Casimir inequalities for the spin-½ Heisenberg para-phenylene chain

Each cell n ∈ ℤ has spins aₙ, bₙ, cₙ, dₙ, fₙ and gₙ of length ½ (ħ = 1), and

H = Σₙ [aₙ·bₙ + aₙ·cₙ + bₙ·dₙ + cₙ·fₙ + dₙ·gₙ + fₙ·gₙ + gₙ·aₙ₊₁].

Bound the ground-state energy per cell, e, in exact rationals by adding angular momenta.

Bounds and percentage ranges are rounded outwards (lower ends down, upper ends up), but a fraction's decimal after ≈ is rounded to the nearest. The gap and percentages come from the printed bounds.

Averaged over n, let x = ⟨aₙ·bₙ + aₙ·cₙ + dₙ·gₙ + fₙ·gₙ⟩/4, y = ⟨bₙ·dₙ + cₙ·fₙ⟩/2 and z = ⟨gₙ·aₙ₊₁⟩, so that e = 4x + 2y + z. A block here is two groups of spins, with one coupling inside each and one between them. The pairs in a group of total length A add up to [A(A + 1) − Σs(s + 1)]/2, and groups of lengths A ≥ B have a scalar product in [−B(A + 1), AB]. A block's lowest level, averaged over its images under the lattice's symmetries, is a linear inequality on the means, and a linear program combines these.

Single bonds give x ≥ −3/4, y ≥ −3/4 and z ≥ −3/4, so e ≥ −3 − 3/2 − 3/4 = −21/4 = −5.25.

Blocks of three spins:
- a₁·(b₁ + c₁) ≥ −½×(1 + 1), so x ≥ −1/2 (the last optimum had −3/4).
- b₁·(a₁ + d₁) ≥ −½×(1 + 1), so x + y ≥ −1 (was −3/2).
- g₁·(f₁ + a₂) ≥ −½×(1 + 1), so x + z ≥ −1 (was −3/2).
Then e = x + 2(x + y) + (x + z) ≥ −1/2 − 2 − 1 = −7/2 = −3.5. An optimal point is x = −1/2, y = −1/2, z = −1/2.

Blocks of four spins:
- g₁·(d₁ + f₁ + a₂) ≥ −½×(3/2 + 1), so 2x + z ≥ −5/4 (was −3/2).
Then e = 2(x + y) + (2x + z) ≥ −2 − 5/4 = −13/4 = −3.25. An optimal point is x = −1/4, y = −3/4, z = −3/4. Such blocks of five or six gain nothing in x, y and z alone.

All two-group blocks of up to six among seven consecutive spins (ordered a₁, b₁, c₁, d₁, f₁, g₁, a₂, …), with 14 unknowns, stay at −13/4.

From above, take products of blocks in which two groups at full length are coupled to their least total spin. The projection theorem gives the moments, and a bond between blocks has their product. Periods of 1 and 2 cells were searched.
- Single spins, repeated every cell: point a₁, d₁, f₁ up and b₁, c₁, g₁ down. Then x = −1/4, y = −1/4 and z = −1/4, so e ≤ −7/4 = −1.75.
- Pairs, repeated every cell: couple a₁ with c₁ to a singlet, so that ⟨a₁·c₁⟩ = −3/4; likewise b₁ with d₁; likewise f₁ with g₁. Then x = (2×0 − 2×3/4)/4 = −3/8, y = (−3/4 + 0)/2 = −3/8 and z = 0, so e ≤ −9/4 = −2.25.
- Up to five spins, repeated every cell: couple a₁ + d₁ (spin 1) with b₁ to total spin ½, pointing up, so that, for example, ⟨a₁·b₁⟩ = −1/2, ⟨aᶻ₁⟩ = 1/3 and ⟨bᶻ₁⟩ = −1/6; likewise c₁ + g₁ with f₁, pointing down. Then x = (−2×1/2 − 2×1/9)/4 = −11/36, y = −1/2 and z = −1/9, so e ≤ −7/3 ≈ −2.3333.

Numerically, weighted clusters of 13 spins certify e ≥ −2.925 (0.3 s for the best cluster tried), and a matrix-product state of bond dimension 32 certifies e ≤ −2.907 (0.8 s). The gap between the rational bounds −13/4 and −7/3 is 0.917, about 32% of |e| ≈ 2.907. By the numerical bounds, the rational lower bound's own error is 35 to 38% of that gap.

The matrix-product state has x = −0.4275, y = −0.4835 and z = −0.2310 (uncertified). Its excess over −13/4 is the sum of each inequality's slack times its multiplier:

inequality | slack | multiplier | product
x + y ≥ −1 | 0.0890 | 2 | 0.1780
2x + z ≥ −5/4 | 0.1640 | 1 | 0.1640

These products, from the rounded means, add up to 0.3420.

With coupling J on the z bonds, e = 4x + 2y + Jz. The inequalities above give:

J | optimal x, y, z | e ≥
0 to 1 | −1/2, −1/2, −1/4 | −3 − (1/4)J
1 to 4 | −1/4, −3/4, −3/4 | −5/2 − (3/4)J